Nucleation of superconductivity at a surface in a reversing magnetic field

The linearized Ginzburg–Landau operator H = −∂²/∂x² + (−i∂/∂y − A(x))² + V(x) acts in the continuum half-plane, with ∂ψ/∂x = 0 at x = 0. The field B = A′ is 0 for 0 < x < 1.5, −0.5 for 1.5 < x < 2.5 and 1 for x > 2.5, and A(0) = 0. V is 0.5 for 1.5 < x < 2.5, and otherwise 0. Enclose E, the bottom of the spectrum.

Bounds are rounded outwards (lower ones down, upper ones up), and the least values of G and the parabolas' minima are rounded down. Gaps come from the printed numbers.

Here A = 0, −½x + 0.75 and x − 3 in turn. For ψ = e^(iky)f(x), the potential for f is (A − k)² + V, with lowest level E(k).

From above, take f = 16 − x² on 0 < x < 4, and 0 elsewhere.
x | ∫f² | ∫f′² | ∫Af² | ∫A²f²
0 to 1.5 | 55923/160 | 9/2 | 0 | 0
1.5 to 2.5 | 34403/240 | 49/3 | −30611/960 | 66929/6720
2.5 to 4 | 8523/160 | 129/2 | −3411/640 | 23913/4480
The best k is ⟨A⟩ ≈ −0.0681, with energy 0.1563 + 0.0280 − 0.0046 + 0.1312 (the last from V), so E ≤ 0.311.

At k = 0, for any continuous F, expanding ∫(f′ + Ff)² ≥ 0 bounds E(k) by the least of G = F′ − F² + A² + V.
x | F | G | least
0 to 0.25 | 0.2x | 0.2 − 0.04x² | 0.197
0.25 to 0.5 | 0.2x | 0.2 − 0.04x² | 0.190
0.5 to 0.75 | −0.02 + 0.24x | 0.2396 + 0.0096x − 0.0576x² | 0.214
0.75 to 1 | −0.02 + 0.24x | 0.2396 + 0.0096x − 0.0576x² | 0.191
1 to 1.25 | −0.06 + 0.28x | 0.2764 + 0.0336x − 0.0784x² | 0.195
1.25 to 1.5 | −0.16 + 0.36x | 0.3344 + 0.1152x − 0.1296x² | 0.215
1.5 to 1.75 | 0.62 − 0.16x | 0.5181 − 0.5516x + 0.2244x² | 0.195
1.75 to 2 | 0.69 − 0.2x | 0.3864 − 0.474x + 0.21x² | 0.200
2 to 2.25 | 0.85 − 0.28x | 0.06 − 0.274x + 0.1716x² | 0.198
2.25 to 2.5 | 1.12 − 0.4x | −0.5919 + 0.146x + 0.09x² | 0.192
2.5 to 2.75 | −0.28 + 0.16x | 9.0816 − 5.9104x + 0.9744x² | 0.196
2.75 to 3 | −0.5 + 0.24x | 8.99 − 5.76x + 0.9424x² | 0.191
above 3 | −2.18 + 0.8x | 5.0476 − 2.512x + 0.36x² | 0.665
The boundary term has the right sign, as F(0) = 0 ≥ 0, so E(0) ≥ 0.190, against an uncertified estimate of 0.256.

Outside −3 ≤ k ≤ 2.5, |A − k| ≥ 2.5 for 0 ≤ x ≤ 2.5. Any zero of A − k then has 2.5 magnetic lengths of uniform field on each side. Cut out with Neumann ends, that oscillator starts above 0.98|B|, and the potential is higher everywhere else, so E(k) ≥ 0.98. In between, E(k) − k² is a minimum of functions linear in k, so it's concave and lies above its chords. Fine step potentials bound E(k) at each node:
k | E(k) ≥ | parabola below E back to the last node (rounded) | its minimum
−3 | 8.718 | – | –
−0.6 | 0.563 | k² + 0.2021k + 0.3243 | 0.563 at −0.6
0 | 0.256 | k² + 0.0883k + 0.2560 | 0.254 at −0.04
0.2 | 0.307 | k² + 0.0550k + 0.2560 | 0.256 at 0
1.1 | 0.974 | k² − 0.5589k + 0.3788 | 0.300 at 0.28
2.5 | 0.999 | k² − 3.5821k + 3.7044 | 0.496 at 1.79
The weakest stretch, −0.6 to 0, gives E ≥ 0.254.

Finite elements at k = −0.035 give E ≤ 0.255135. Adding nodes where the bound is weakest, with each E(k) bounded to five places:
nodes | weakest k | lower | gap/max abs(B) | seconds
2 | 0.45 | −3.2 | 3.5 | 0.4
4 | 0.22 | 0.206 | 0.049 | 0.7
7 | −0.04 | 0.25503 | 1.1e-4 | 1
8 | −0.03 | 0.255115 | 2.0e-5 | 1
With 8 nodes, the parabolas stay above the unrounded upper bound outside [−0.04, 0], so any minimizing k lies there.

At k = −0.035, ⟨x⟩ ≈ 1.15, ⟨(A − k)²⟩ ≈ 0.0321 and E″ ≈ 1.9, and the regions hold 0.70685, 0.19620 and 0.09695 of the state (uncertified). The band dips at least 0.744 below the bulk Landau level 1.